Nine quantum particles joined as a tree with three leaves: bounds from springs

Nine distinguishable particles of mass 1, except that number 3 has mass 10, move in the two-dimensional continuum at zero total momentum. They are bonded along 12, 13, 26, 34, 45, 67, 69, 78, and H = Σpᵢ²/2mᵢ + Σ_bonds v(r), with ħ = 1. Bound the ground-state energy E for v = √r and v = r.

Bounds are rounded outwards (lower ones down, upper ones up), and the constants in their formulas in the safe direction. Percentages come from the printed numbers.

If the kinetic energy is at least Σap², with each p conjugate to its bond, then E is at least the sum of the lowest levels e(a) of ap² + v. The naive split divides each particle's 1/2m equally among its bonds. Any springs kr²/2 on the bonds give a split that wastes nothing: if their ground state has ⟨r²⟩ = D on a bond, then a = kD²/2 and p = Σₗ⟨rₗ·r⟩pₗ/⟨r²⟩ (optimized Hall–Post). In the tables D, a and e are rounded down in turn, and sums count each bond of a row. For k = 1 the normal modes' z = ω² solve 10z⁸ − 142z⁷ + 806z⁶ − 2352z⁵ + 3774z⁴ − 3313z³ + 1506z² − 308z + 18 = 0, and are 0.0928, 0.450, 0.575, 1.04, 2.18, 2.65, 2.89, 4.32, so Σω = ΣD ≈ 9.64.
bonds | naive a | D | a
12 | 1/4 + 1/4 = 1/2 | 1.24856 | 0.77945
13 | 1/4 + 1/40 = 11/40 | 0.91972 | 0.42294
26 | 1/4 + 1/6 = 5/12 | 1.23455 | 0.76205
34 | 1/40 + 1/4 = 11/40 | 0.95185 | 0.45300
45 | 1/4 + 1/2 = 3/4 | 1.34533 | 0.90495
67 | 1/6 + 1/4 = 5/12 | 1.25634 | 0.78919
69 | 1/6 + 1/2 = 2/3 | 1.32494 | 0.87773
78 | 1/4 + 1/2 = 3/4 | 1.35519 | 0.91826

For v = √r, scaling gives e(a) ≥ 1.51575 a^(1/5). The best springs obey k ∝ 1/D^(3/4), solved by iteration (0.08 s) and rounded.
bond | naive e | e at k = 1 | tuned k | D | a | e
12 | 1.319 | 1.44206 | 0.73 | 1.44042 | 0.75730 | 1.43377
13 | 1.170 | 1.27609 | 1 | 0.94053 | 0.44229 | 1.28756
26 | 1.272 | 1.43556 | 0.72 | 1.45310 | 0.76013 | 1.43484
34 | 1.170 | 1.29374 | 0.97 | 0.98224 | 0.46792 | 1.30215
45 | 1.431 | 1.48577 | 0.66 | 1.63492 | 0.88207 | 1.47818
67 | 1.272 | 1.44565 | 0.71 | 1.49459 | 0.79299 | 1.44704
69 | 1.397 | 1.47672 | 0.67 | 1.61492 | 0.87366 | 1.47535
78 | 1.431 | 1.49011 | 0.65 | 1.67695 | 0.91395 | 1.48871
Summing over bonds gives E ≥ 10.462 (naive), 11.34570 (k = 1) and 11.34760 (tuned k). Parabolas α + 0.354 kr²/2 that touch v lie above it, so envelope theory gives Σα + Σω ≤ 7.408 + 8.304 × √0.354, and E ≤ 12.349. A Gaussian with variances sD has ⟨H⟩ ≤ 2.0759/s + 9.3514 s^(1/4), so E ≤ 11.415 at s = 0.909. Write it as exp(−ρ²/4s). Any function of this hyperradius ρ sees at most −0.51898∇² + 4.7314 √ρ in 16 dimensions, the operator that reproduces those terms, so E ≤ 11.403. On a tree, a product of two-body ground states has no cross terms, so E ≤ 6 e(1) + 2 e(11/20) ≤ 11.785, as e(1) ≤ 1.51576.
Thus 11.34760 ≤ E ≤ 11.403. Relative to the best upper bound, the three splits fall short by 8.3%, 0.50% and 0.49%, and the envelope misses by 8.3%. Tuning the springs closes 3% of the gap left at k = 1.

For v = r, scaling gives e(a) ≥ 1.73721 a^(1/3). The best springs obey k ∝ 1/√D, solved by iteration (0.1 s) and rounded.
bond | naive e | e at k = 1 | tuned k | D | a | e
12 | 1.378 | 1.59875 | 0.83 | 1.35861 | 0.76601 | 1.58951
13 | 1.129 | 1.30400 | 1 | 0.93223 | 0.43452 | 1.31579
26 | 1.297 | 1.58676 | 0.83 | 1.35483 | 0.76175 | 1.58655
34 | 1.129 | 1.33419 | 0.98 | 0.97042 | 0.46144 | 1.34242
45 | 1.578 | 1.68032 | 0.79 | 1.50315 | 0.89248 | 1.67257
67 | 1.297 | 1.60538 | 0.82 | 1.38928 | 0.79134 | 1.60684
69 | 1.517 | 1.66330 | 0.79 | 1.48841 | 0.87506 | 1.66161
78 | 1.578 | 1.68852 | 0.78 | 1.53241 | 0.91582 | 1.68702
Summing over bonds gives E ≥ 10.903 (naive), 12.46122 (k = 1) and 12.46231 (tuned k). Parabolas α + 1.05 kr²/2 that touch v lie above it, so envelope theory gives Σα + Σω ≤ 4.507 + 8.834 × √1.05, and E ≤ 13.560. A Gaussian with variances sD has ⟨H⟩ ≤ 2.2084/s + 11.459 √s, so E ≤ 12.510 at s = 0.53. Functions of its hyperradius see at most −0.55210∇² + 2.9099 ρ in 16 dimensions, so E ≤ 12.501. On a tree, a product of two-body ground states has no cross terms, so E ≤ 6 e(1) + 2 e(11/20) ≤ 13.271, as e(1) ≤ 1.73722.
Thus 12.46231 ≤ E ≤ 12.501. Relative to the best upper bound, the three splits fall short by 13%, 0.32% and 0.31%, and the envelope misses by 8.5%. Tuning the springs closes 3% of the gap left at k = 1.